Quantum energy of scalar vibrations on the close-packed triangular bilayer with two types of bond at T = 1/2

The infinite close-packed triangular bilayer has sites A and B in each cell (r₁,r₂). With a bare letter meaning cell 0, the bonds of type 1 are the translates of A–A(1,0), A–A(0,1), A–A(1,−1), A–B, A–B(−1,0), B–B(1,0), B–B(0,1) and B–B(1,−1); those of type 2 are the translates of A–B(0,−1). Each site has one displacement u, with mass 1. Bonds have energy ½κ(u − u′)², with κ = 1 on type 1 and 2 on type 2. With ħ and Boltzmann's constant 1, bound W, the excess of the quantum over the classical mean energy per mode.

Bounds are rounded outwards (lower ones down, upper ones up), and the gaps between them come from the printed numbers.

W is the mean of g = T(y coth y − 1), y = √x, over the eigenvalues x = ω² of D, the matrix of force constants. As a sum of 2Tx/(x + ν²) over Matsubara frequencies ν, g(x) has derivatives of alternating sign. The largest absolute row sum of D is 20, so x ≤ 20.

Summing the squares in a row of Dᵏ gives the diagonal of D²ᵏ.
D²: 10² + 2² + 8×1² = 112; D⁴: 112² + 36² + 2×17² + 4×16² + 2×14² + 2×6² + 3×4² + 10×2² + 6×1² = 16000.

For k = 0, 1, …, the moments mₖ = ⟨xᵏ⟩ begin 1, 10, 112, 1318, 16000, 198660, 2509978, 32157982. The means of (20 − x)xᵏ begin 10, 88, 922, 10360, 121340, 1463222.

A Gauss, Radau or Lobatto rule replaces the spectrum by a few weighted nodes with the same moments up to order K, fixing none, one or both ends of x's range as nodes. The others are the roots of a polynomial that is orthogonal under the weight which vanishes at those ends. The rule integrates a Hermite interpolant of g, whose remainder has one sign, so rules with a node at 0 give lower bounds and the others upper bounds.
K = 1: Lobatto gives (1/2) g(0) + (1/2) g(20), so W ≥ 0.868.
   Gauss gives g(10), so W ≤ 1.087.
K = 2: Radau gives (3/28) g(0) + (25/28) g(56/5), so W ≥ 1.051.
   Radau gives (25/28) g(44/5) + (3/28) g(20) ≈ 0.884932 + 0.186070, so W ≤ 1.072.
K = 3: Lobatto gives (369/4610) g(0) + 0.88201 g(461/44) + (159/4190) g(20) ≈ 0 + 0.99088 + 0.06590, so W ≥ 1.0567.
   Gauss, from the roots of 2x² − 33x + 106, gives 0.27455 g((33 − √241)/4) + 0.72545 g((33 + √241)/4) ≈ 0.1586 + 0.9030, so W ≤ 1.0616.
K = 4: Radau, from the roots of 53x² − 1032x + 4573, gives (189/4573) g(0) + 0.36505 g(6.8197) + 0.59362 g(12.652) ≈ 0 + 0.29930 + 0.76065, so W ≥ 1.05995.
   Radau, from the roots of 41x² − 624x + 1711, gives 0.214495 g(3.58773) + 0.7743174 g(11.63178) + (21/1877) g(20) ≈ 0.105302 + 0.936144 + 0.019430, so W ≤ 1.06088.
K = 5: Lobatto, from the roots of 15399x² − 281500x + 1136470, gives 0.03478 g(0) + 0.29888 g(6.0190) + 0.662362 g(12.2614) + 0.003979 g(20) ≈ 0 + 0.22265 + 0.83060 + 0.00691, so W ≥ 1.06016.
   Gauss, from the roots of 189x³ − 4514x² + 30066x − 44194, gives 0.1088 g(2.043) + 0.435165 g(8.73111) + 0.456019 g(13.1096) ≈ 0.03282 + 0.42884 + 0.59873, so W ≤ 1.06039.
K = 6: Radau, from the roots of 66291x³ − 1769571x² + 14173174x − 31575691, gives 0.02104 g(0) + 0.1408058 g(3.700667) + 0.4612821 g(9.636173) + 0.37687175 g(13.357145) ≈ 0 + 0.0709369 + 0.4882066 + 0.5011711, so W ≥ 1.060314.
   Radau, from the roots of 395289x³ − 9008559x² + 56301946x − 74387389, gives 0.09522257 g(1.79734) + 0.3830524 g(8.15761) + 0.5206369 g(12.83485) + 0.001088160 g(20) ≈ 0.025603 + 0.359130 + 0.673735 + 0.001890, so W ≤ 1.060358.

Gaps are relative to the last row's midpoint, W ≈ 1.06.
K | W ≥ | W ≤ | gap/W
6 | 1.060314 | 1.060358 | 0.0042%
7 | 1.060323 | 1.060334 | 0.0010%
8 | 1.0603298 | 1.0603320 | 0.00021%
9 | 1.06033029 | 1.06033079 | 4.7×10⁻⁵%
These rules and 20 exact moments took 0.05 s. The Wigner–Kirkwood series begins 5/3 − 56/45 + 1318/945 − 320/189 ≈ 0.1238, with growing terms from the second on. At K = 8, knowing only x ≤ 40 gives W ≤ 1.0603327, and having no ceiling W ≤ 1.0603336, which multiply the gap by 1.3 and 1.7.

The derivatives of √x and ln x alternate too, so the K = 9 rules put the zero-point energy per mode at 1.5426 ≤ ⟨ω⟩/2 ≤ 1.5449. For the classical free energy T⟨ln(ω/T)⟩ they give only the upper bound 0.8924, since the lower rule has a node at ω = 0.